The Hartree–Fock weight in quintet VH, from energy moments

VH has a bond of 1.69 Å, with z pointing from V to H. Ĥ is the Coulomb Hamiltonian of 6 electrons (18 more are frozen) in 7 orbitals: 6σ² 1δ¹ 7σ¹ 3π² of Hartree–Fock (ROHF) in def2-TZVP, and the 2 virtual combinations closest to the MINAO space. Its rounded integrals define a finite-basis problem, not the continuum one. Energies are in mEh, with totals counted from E(ROHF) = −943.431 Eh. The spin-averaged Fock levels are 6σ −377 (74% on H), 1δ −89/224, 7σ −88 (90% on V), 3π −79 (100% on V) and 8σ 280 (87% on V). Percentages are uncertified weights of orbitals on atoms and, below, of vectors in excitations i → a of the ROHF determinant (only the largest are listed).

ψ is the lowest of 35 ⁵A₂ states (in C₂v), with energy E₀. Bound w = |⟨Φ|ψ⟩|², for the ROHF determinant Φ, from its Lanczos coefficients a_k (diagonal) and b_k, which encode its energy moments, and a sharp floor under the second level. Bounds are rounded outwards. Widths are taken from the printed bounds; other table entries, intermediate steps and diagnostics use unrounded values.

As exceptions, (V/D)² and the share of the slack come from the printed numbers.

The second ⁵A₂ level (86% 3π² → 1δ 8σ), rounded down, is β = 62. A verified Cholesky factorization of Ĥ − β plus a rank-one term proves that only ψ lies below it (this step needs the whole matrix, and is not timed below). So w is Φ's whole weight below 62. These are the heaviest excitations in ψ, each with the norm V and mean energy D of its part of ĤΦ, and the first-order weight (V/D)² (all uncertified):
excitation | coupling V | energy D | (V/D)² | weight in ψ
6σ → 8σ | 14 | 326 | 0.0018 | 0.0034
6σ² → 8σ² | 43 | 1135 | 0.0014 | 0.0019
6σ² → 7σ 8σ | 16 | 790 | 0.00041 | 0.00068
6σ 7σ → 8σ² | 16 | 737 | 0.00047 | 0.00046
7σ → 8σ | 0 | – | 0 | 0.00030

Their V² make up nearly all of the variance, b₁² = 50.60². With a₁ = 0, Cantelli's inequality gives w ≥ 62²/(62² + 50.60²) ≈ 0.600. Next, a₂ = 975.84, so the Ritz values are 487.92 ∓ √(487.92² + 50.60²) = −2.62 and 978.46. As E₀ is below the first, averaging (Ĥ − 978.46)² in Φ gives w ≤ (50.60² + 978.46²)/981.08² ≈ 0.998 (Gauss). For the other side, the pivots of the Lanczos matrix minus β start from d₁ = −62, with d₂ = 975.84 − 62 + 50.60²/62 = 955.1. Closing the chain with a* = β + b₂²/d₂ = 62 + 331.33²/955.1 = 176.9 makes β an eigenvalue, with the levels −6.7, 62 and 1097.4 (Gauss–Radau) and the lowest eigenvector (1, −0.1316, 0.2375). No spectrum with these moments has less weight below β (Chebyshev–Markov–Stieltjes), so w ≥ 1/(1 + 0.1316² + 0.2375²) ≈ 0.931.

Repeating this for 8 steps (0.6 ms to find a_k and b_k), the lowest levels also enclose E₀ (Lehmann, Ritz). The last column uses the uncertified w = 0.993164:
k | a_k | b_k | d_k | a* | E₀ ≥ | E₀ ≤ | w ≥ | w ≤ | width/(1 − w)
1 | 0 | 51 | −62 | 21 | −41.3 | 0 | 0.600 | 1 | 59
2 | 976 | 331 | 955 | 177 | −6.7 | −2.6 | 0.931 | 0.998 | 9.8
3 | 569 | 237 | 392 | 205 | −4.13 | −3.25 | 0.976 | 0.995 | 2.8
4 | 725 | 146 | 520 | 103 | −3.442 | −3.378 | 0.9917 | 0.9934 | 0.25
5 | 760 | 574 | 657 | 563 | −3.410 | −3.384 | 0.99262 | 0.99331 | 0.10
6 | 961 | 385 | 398 | 434 | −3.401 | −3.390 | 0.99286 | 0.99322 | 0.053
7 | 1103 | 235 | 669 | 145 | −3.3939 | −3.3922 | 0.993106 | 0.993171 | 0.0095
8 | 706 | 169 | 561 | 113 | −3.3926 | −3.3924 | 0.9931592 | 0.9931647 | 0.00080

At k = 3, 90% of the slack is in the lower bound, whose spectrum puts 0.020 at 62. The true second level has no weight, and the heaviest excited levels have 0.00073 at 163 (96% 7σ → 8σ), 0.0030 at 294 (91% 6σ → 8σ) and 0.0011 at 1199 (80% 6σ² → 8σ²), uncertified. Lowering β to 29 or 10 would leave w ≥ 0.930 or 0.722. Knowing E₀ = −3.39 would give Eckart's w ≥ 62/65.39 ≈ 0.948, and Gordon's w ≤ 1/(1 + (3.39/50.60)²) ≈ 0.996, and then [0.9839, 0.9935] at k = 2, [0.9914, 0.9933] at k = 3 and [0.99302, 0.99319] at k = 4.

Varying V–H, with new orbitals each time:
V–H | b₁ | a₂ | b₂ | β | w ≥ (Cantelli) | w at k = 2 | w later | heaviest excitation
1.50 Å | 66 | 987 | 328 | 86 | 0.627 | [0.937, 0.996] | [0.9886, 0.9898] at k = 4 | 0.50% 6σ → 8σ
1.69 Å | 51 | 976 | 331 | 62 | 0.600 | [0.931, 0.998] | [0.9917, 0.9934] at k = 4 | 0.34% 6σ → 8σ
1.90 Å | 39 | 947 | 328 | 46 | 0.576 | [0.924, 0.999] | [0.9930, 0.9956] at k = 4 | 0.24% 6σ → 8σ
2.00 Å | 36 | 931 | 325 | 41 | 0.570 | [0.922, 0.999] | [0.9931, 0.9962] at k = 4 | 0.20% 6σ → 8σ